Weighted clusters for the compass–Heisenberg model on the triangular lattice, J = 0.1

Spins 1/2 with Pauli matrices σ = (X, Y, Z) sit on the infinite triangular lattice. Its 2D cell has one site (A), and A(1,0) is A shifted by (1,0) cells. Each cell's three bonds are equivalent, with K = 1: x-bond A–A(1,0); y-bond A–A(0,1); z-bond A–A(1,−1).
H = Σ K σᵞᵢσᵞⱼ + J Σ σᵢ·σⱼ counts each bond once, with J = 0.1. Here γ is the bond's own axis. Bound the ground-state energy per site, e.

Bounds are rounded outwards (lower ones down, upper ones up). Unless stated otherwise, gaps and percentages come from the printed numbers.

Let k be the mean of ⟨σᵞσᵞ⟩ over the bonds and c that of ⟨σ·σ⟩ over the bonds. Then e = 3k + 0.3 c. A symmetry that permutes the bonds' axes permutes X, Y and Z with them, by a rotation that includes time reversal if the permutation is odd. One bond is diagonal in Bell states, with levels −1.3, −0.9, 1.1, 1.1. Term by term, e ≥ −3 × 1.3 = −3.9000.

Any state bounds e from above. These repeat a unit along the given cell vectors, perhaps with commuting or disjoint gates on top, so that interval arithmetic can evaluate them on the infinite lattice.
optimized unit | repeated by | e ≤
two unentangled spins | (1,0) (1,−2) | −1.1 + 10⁻⁶
two spins with 6 commuting gates exp(−iθSᶻSᶻ), one a bond, in local axes | (1,0) (1,−2) | −1.3606
one 16-site cluster | (3,2) (2,−4) | −1.3098
one 16-site cluster joined by three 4-site gates | (4,−4) (2,2) | −1.3769

For Anderson's cluster bound, spread one cell's total couplings, 3 for k and 0.3 for c, over the matching terms in a cluster, to make an operator W. Averaged over its symmetry copies, ⟨W⟩ = e in the ground state, so e ≥ λ for its lowest eigenvalue λ. The weights can be tuned, and other terms added with weights that cancel over equivalent places, since neither changes that average. These are six of 43 clusters tried with tuned weights, each the best trade-off of bound and simplicity in its size range, except IV, picked as a weaker contrast:
I, a triangle with two of its nine neighbours: A, A(1,0), A(0,1), A(1,1), A(1,−1)
II, A with its six neighbours: A, A(1,0), A(−1,0), A(0,1), A(0,−1), A(1,−1), A(−1,1)
III, A with its six neighbours and two further sites: A, A(−1,0), A(0,−1), A(−1,1), A(1,0), A(0,1), A(1,−1), A(−1,−1), A(−2,1)
IV, a triangle with six of its nine neighbours: A, A(1,0), A(0,1), A(−1,0), A(0,−1), A(2,0), A(0,2), A(2,−1), A(−1,2)
V, a bond with its eight neighbours: A, A(1,0), A(0,1), A(1,−1), A(−1,0), A(2,0), A(0,−1), A(1,1), A(−1,1), A(2,−1)
VI, a bond with its eight neighbours and three further sites: A, A(1,0), A(−1,0), A(0,1), A(1,−1), A(0,−1), A(−1,1), A(2,0), A(1,1), A(2,−1), A(−2,0), A(−1,−1), A(−2,1)

The table has certified lower bounds on e, with the number of free weights in brackets. The gap is from a row's best bound to the best trial state's energy, relative to that energy's magnitude, 1.3769.
cluster | sites | bonds | equal weights | tuned weights | added pair terms | added four-site terms | gap | seconds
I | 5 | 7 | −1.9068 | −1.7649 (6) | −1.7492 (13) | −1.7102 (26) | 24% | 0.1
II | 7 | 12 | −1.7062 | −1.6103 (2) | −1.6103 (3) | −1.6037 (6) | 16% | 0.2
III | 9 | 16 | −1.7292 | −1.5893 (16) | −1.5786 (56) | not run | 15% | 2
IV | 9 | 12 | −1.8936 | −1.8782 (4) | −1.7860 (11) | −1.7510 (55) | 27% | 4
V | 10 | 19 | −1.6763 | −1.5635 (10) | −1.5513 (35) | not run | 13% | 1
VI | 13 | 26 | −1.6516 | −1.5387 (14) | −1.5262 (57) | not run | 11% | 63
On VI, tuned weights close 41% of the gap from −1.6516 and added pair terms 4.6%. The 7 sites of II beat the 9 of IV by 0.1473.

Number the sites of VI from 1 to 13. Each row's terms share its weight evenly.
for | terms | equal weight | mean in a ground state of that W | tuned weight
k | 1–2, 1–3 | 3/13 | −0.591 | 0.53
k | 1–4, 1–5, 1–6, 1–7 | 6/13 | −0.324 | 0.841
k | 2–4, 2–5, 3–6, 3–7 | 6/13 | −0.329 | 0.624
k | 2–8, 3–11 | 3/13 | −0.542 | 0.175
k | 2–9, 2–10, 3–12, 3–13 | 6/13 | −0.374 | 0.418
k | 4–7, 5–6 | 3/13 | −0.746 | 0.144
k | 4–9, 5–10, 6–12, 7–13 | 6/13 | −0.684 | 0.147
k | 8–9, 8–10, 11–12, 11–13 | 6/13 | −0.507 | 0.121
c | 1–2, 1–3 | 3/130 | −0.846 | 0.049
c | 1–4, 1–5, 1–6, 1–7 | 3/65 | −0.345 | 0.078
c | 2–4, 2–5, 3–6, 3–7 | 3/65 | −0.354 | 0.063
c | 2–8, 3–11 | 3/130 | −0.575 | 0.016
c | 2–9, 2–10, 3–12, 3–13 | 3/65 | −0.422 | 0.045
c | 4–7, 5–6 | 3/130 | −1.020 | 0.017
c | 4–9, 5–10, 6–12, 7–13 | 3/65 | −1.015 | 0.023
c | 8–9, 8–10, 11–12, 11–13 | 3/65 | −0.850 | 0.009
Equal weights let k be −0.746 on 4–7 but −0.324 on the equivalent 1–4. Tuning gives these two terms the weights 0.072 and 0.21, and both means become −0.459 in a mixture of the tuned W's lowest states. With these rounded weights, interval Cholesky factorization proves W ≥ −1.5387, so e ≥ −1.5387.

That optimum still tells apart operators that the lattice makes equivalent. Added terms equalize the sets (a), (b) and (c) in turn, each the best of up to four tried, using 15 of the 43 further free weights.
set | added terms | mean just before its turn | weight
(a) | Y₁Y₁₀, Y₁Y₁₃, Z₁Z₉, Z₁Z₁₂ | −0.080 | 0.074
(a) | Y₃Y₅, Y₂Y₇, Z₃Z₄, Z₂Z₆ | −0.070 | 0
(a) | X₄X₅, X₆X₇ | −0.284 | −0.029
(a) | Y₄Y₈, Y₆Y₁₁, Z₅Z₈, Z₇Z₁₁ | −0.149 | −0.029
(a) | X₉X₁₀, X₁₂X₁₃ | −0.333 | −0.016
(b) | X₁X₈, X₁X₁₁ | 0.359 | −0.07
(b) | X₂X₃ | 0.351 | −0.07
(b) | Y₄Y₆, Z₅Z₇ | 0.419 | 0.088
(b) | Y₅Y₉, Y₇Y₁₂, Z₄Z₁₀, Z₆Z₁₃ | 0.424 | 0.083
(b) | X₆X₁₀, X₇X₉, X₅X₁₂, X₄X₁₃ | 0.360 | −0.031
(c) | Y₁Y₈, Y₁Y₁₁, Z₁Z₈, Z₁Z₁₁ | 0.102 | −0.011
(c) | Y₂Y₃, Z₂Z₃ | 0.102 | −0.03
(c) | X₄X₆, X₅X₇ | 0.086 | −0.006
(c) | Y₅Y₇, Z₄Z₆ | 0.143 | −0.006
(c) | X₄X₁₀, X₅X₉, X₇X₁₂, X₆X₁₃ | 0.085 | −0.016
(c) | Y₄Y₁₀, Y₆Y₁₃, Z₅Z₉, Z₇Z₁₂ | 0.152 | 0.015
(c) | Y₆Y₁₀, Y₄Y₁₃, Z₇Z₉, Z₅Z₁₂ | 0.141 | 0.042
(c) | Y₇Y₉, Y₅Y₁₂, Z₆Z₁₀, Z₄Z₁₃ | 0.118 | 0.012
The 16 earlier weights are now 0.51, 0.923, 0.604, 0.148, 0.5, 0.05, 0.109, 0.156, 0.056, 0.074, 0.064, 0.022, 0.041, 0.017, 0.015, 0.011. With this rounding, W ≥ −1.5296, so e ≥ −1.5296, a gain of 0.0091. With unrounded weights, the three steps bring 25%, 61% and 14% of the gain. The table's −1.5262 comes from a separate certificate, with all 57 free weights tuned to seven decimals.

The best lower bound is the table's entry for VI with added pair terms, whose certificate isn't printed. So −1.5262 ≤ e ≤ −1.3769, which is 0.2769 to 0.4262 below the unentangled state's −1.1. Diagonalizing 16 sites with periods (4,−4) (2,2) gives an uncertified −1.4712.
uncertified mean | optimum of cluster VI | best trial state | difference × coefficient in e
k | −0.4564 | −0.4136 | 0.1284
c | −0.5228 | −0.4543 | 0.0206
The last column adds up to 0.1490, which differs from cluster VI's gap of 0.1493 owing to rounding.

Retuning cluster V, without added terms, at other values of J gives these bounds, beside its uncertified means:
J | e ≥ | k | c
−0.3 | −1.1561 | −0.39 | −0.005
−0.1 | −1.2839 | −0.47 | −0.37
0.3 | −1.9235 | −0.45 | −0.65
0.5 | −2.3315 | −0.42 | −0.71
0.9 | −3.2388 | −0.38 | −0.78
Used as a trial state at another J, the original ground state has energy e + (3c)(J − 0.1), which can't be below that row's bound. Since e ≤ −1.3769, J = 0.9 gives c ≥ (−3.2388 + 1.3769)/2.4 ≥ −0.776 and J = −0.3 gives c ≤ (−1.1561 + 1.3769)/(−1.2) ≤ −0.184.